LiB⁷⁺ at a bond length of 1.5: a short moment bootstrap, with its complete proof

An electron moves around two fixed nuclei on the z axis: A, of charge 5, at z = −0.75, and B, of charge 3, at z = 0.75. The boron nucleus is A, not B. The electron's distances are a from A and b from B. E is the ground-state energy. In atomic units, without the constant Coulomb energy between A and B,
  H = −∇²/2 + V, with V = −5/a − 3/b.
A large variational calculation gives a computed E, which guides the searches but is not used in the proofs. The task is to bound E from both sides without a basis set, by a proof that can be checked by hand.

Use the prolate spheroidal coordinates λ = 2(a + b)/3 and μ = 2(a − b)/3, and let p = λ² − μ², so that λ ≥ 1, −1 ≤ μ ≤ 1 and V = 8μ/(3p) − 32λ/(3p). The lowest state is unique and has no nodes, so it is a function of λ and μ. With Δ = ∇²,
  |∇λ|² = 16(λ² − 1)/(9p), |∇μ|² = 16(1 − μ²)/(9p), ∇λ·∇μ = 0, Δλ = 32λ/(9p), Δμ = −32μ/(9p).

Let ψ be the lowest state, ⟨X⟩ the mean of X with weight |ψ|², and g = ∇ ln ψ. For any function f, ⟨f(H − E)⟩ = 0, which after integrating by parts reads
  ⟨f|g|²/2 + f(V − E) − Δf/4⟩ = 0.
For any vector field Y, integrating by parts gives
  ⟨Y·g + div Y/2⟩ = 0,
where div(h∇v) = ∇h·∇v + hΔv. Here Y and ∇f must stay bounded near the charges, have no jumps, and grow at most like a power, so that no boundary term is left. The bootstrap keeps a few of these identities, forgets that they come from a wave function, and allows any probability distribution of the configuration and of g that satisfies them. The bound is the lowest energy of any allowed distribution. An identity that this distribution already satisfies can't improve it alone. One that it violates may not either, if other distributions tie with it. To prove a bound, add the identities with multipliers, so that f and Y become sums. Completing the square in g gives
  ⟨f(V − E) − Δf/4 + div Y/2 − |Y|²/(2f)⟩ ≤ 0, provided that f ≥ 0.
So if the function in these brackets is nowhere negative with E₀ in place of E, then (E − E₀)⟨f⟩ ≥ 0, and E ≥ E₀. “Proved” means that this was verified rigorously for all configurations by Bernstein subdivision. Proved bounds are rounded outwards, the window comes from the printed bounds, and its percentage is rounded up. Limits are for ε → 0⁺, and a vanishing probability can still add to a mean that is large there. The distributions are rounded, so they meet even the kept identities only to within about 3% of their terms.

Each round scans a list of 18 simple identities for single additions, taking each f with its matching Y. It also looks for groups, by adding all the identities up to some degree and, if they gain, dropping the least useful in turn. It sets aside additions that gain too little, are numerically doubtful, or would bring more than 6 new identities or 9 in all. Of the rest it keeps the one with the largest estimate of ln(old gap/new gap)/(n + 1), even if another has a better bound. Here n is the number of identities added, and the gap is to the computed E. Any other additions shown are picked afterwards, and only if their bounds are worse and don't nearly tie. The tests on the distributions also come afterwards, and play no part in the choice.

Start with (1) and (2):
  (1) f = 1: ⟨|g|²⟩/2 + 8⟨μ/p⟩/3 − 32⟨λ/p⟩/3 − E = 0.
  (2) Y = ∇λ: ⟨∇λ·g⟩ + 16⟨λ/p⟩/9 = 0.
With f = 1 and Y = 7.5∇λ, E ≥ −50 is proved.
The allowed distribution with the lowest energy is about this one (computed), which no wave function has:
  probability 1 at λ = 1/ε + 1, μ = 0 (far away, in the midplane), with g = −7.5∇λ
  probability 15ε at λ = 1, μ = ε − 1 (at A), with g = −7.5∇λ

Round 1. Some of the candidate identities, tested on this distribution with E = −50:
  (3) Y = ∇μ: ⟨∇μ·g⟩ − 16⟨μ/p⟩/9 = 0.
    Here the left side is 0 + 13.3 ≈ 13.3.
  (4) f = λ: ⟨λ|g|²⟩/2 − 8⟨λ/p⟩/9 − 32⟨λ²/p⟩/3 + 8⟨λμ/p⟩/3 − E⟨λ⟩ = 0.
    Here the left side tends to +∞.
  (5) Y = λ∇λ: ⟨λ∇λ·g⟩ + 8⟨λ²/p⟩/3 − 8⟨1/p⟩/9 = 0.
    Here the left side tends to −∞.
  (6) Y = μ∇μ: ⟨μ∇μ·g⟩ + 8⟨1/p⟩/9 − 8⟨μ²/p⟩/3 = 0.
    Here the left side is 0 + 6.7 − 20.0 ≈ −13.3.
Adding identities to those kept so far would give (computed):
  (3): E ≥ −32
  (4) and (5): E ≥ −49
  (6): E ≥ −16
Keep (6). The optimum is near f = 1 and Y = 4.04∇λ − 3.85μ∇μ.
The search goes on, and adds identities in two more rounds. A short proof is then sought for each round in turn, from the last back, and this is the latest round that gives one. The best bound proved along the way, by Bernstein subdivision, is E ≥ −14.604, with f = 1 − 0.66μ and Y = (3.816 − 2.5μ)∇λ + (2.77 − 3.39μ − 0.33μ²)∇μ.

For a short proof, settle for E₀ = −16.2. Try larger and larger scales for the multipliers, rounding them to whole numbers one at a time and optimizing the rest again. The shortest proof found has f = 14 and Y = 57∇λ − 54μ∇μ. Then
  Δf = 0
  div Y = −32(9 − 19λ − 27μ²)/(3p)
  |Y|² = 5776(λ² − 1)/p + 5184μ²(1 − μ²)/p
  U = f(V − E₀) − Δf/4 + div Y/2 = 2(1701p − 40(9 + 9λ − 7μ − 27μ²))/(15p)
No term of f is negative, so it remains to show that 2fU ≥ |Y|². Multiply by D = 15(λ² − μ²), which is positive:
  2DU = −1440 − 1440λ + 1120μ + 6804λ² − 2484μ²
  D|Y|² = −86640 + 86640λ² + 77760μ² − 77760μ⁴
  N = D(2fU − |Y|²) = 66480 − 20160λ + 15680μ + 8616λ² − 112536μ² + 77760μ⁴
N/(Df²) is lowest near λ = 1.3, μ = −0.88, so try simple squares, including some that are small there, along with factors that can't be negative in any configuration, and choose among them by linear programming:
  N = 834(7 − 9μ²)² + 488(4 − 3λ)² + 1275(3 − 4μ²)²/2 + 4224(λ − 1)² + 7840(1 + μ)² + 9/2 + 8μ² + 6μ⁴
In the final forms, every term is a product of squares and of factors that are nonnegative in the allowed ranges, so N ≥ 0 everywhere, and E ≥ −16.2.

For an upper bound, try ψ = P exp(−S), with S = αλ and P a polynomial. With the parameters optimized (computed), a constant polynomial gives −8.86. Add up to three more terms, one at a time, for as long as each closes at least 5% of the gap to the computed E and leaves the working short.
For the first of them, 10 candidates are tried. The best, and a few of those that do clearly worse, would give:
  μ³: −11.33
  λ: −8.86
  λμ²: −10.68
  λ³: −8.86
Keep μ³.
The other nine are tried for the next term, and are listed in the same way:
  μ⁴: −14.31
  λ²: −11.33
  μ: −11.67
  λμ²: −13.92
  λμ: −11.66
Keep μ⁴.
The other eight are tried for the next term, and are listed in the same way:
  λ: −14.31
  μ: −14.37
  μ²: −14.38
Keep μ².

Take S = 15λ/4 and P = 1 − 13μ³ + 10μ⁴ + 3μ². By the variational principle E ≤ ⟨WP² + |∇P|²/2⟩/⟨P²⟩, where ⟨X⟩ is now the mean of X with weight exp(−2S). Here
  W = V + ΔS/2 − |∇S|²/2 = (75 − 24λ + 16μ − 75λ²)/(6p)
  P² = 1 + 6μ² − 26μ³ + 29μ⁴ − 78μ⁵ + 229μ⁶ − 260μ⁷ + 100μ⁸
  |∇P|²/2 = 8(36μ² − 468μ³ + 1965μ⁴ − 2652μ⁵ − 401μ⁶ + 3120μ⁷ − 1600μ⁸)/(9p)
The volume element is proportional to λ² − μ², with μ from −1 to 1 and λ from 1 to ∞. Every integrand is then a polynomial times exp(−kλ), and the integrals Aₙ of λⁿ exp(−kλ) obey Aₙ = A₀ + nAₙ₋₁/k.
With the exact means, ⟨P²⟩ ≈ 29.228 and ⟨WP² + |∇P|²/2⟩ ≈ −420.01, which proves E ≤ −14.37.

Together, −16.2 ≤ E ≤ −14.37, a window of 1.83. The continuum starts at 0, so the state is bound, and the window is at most 13% of its binding energy.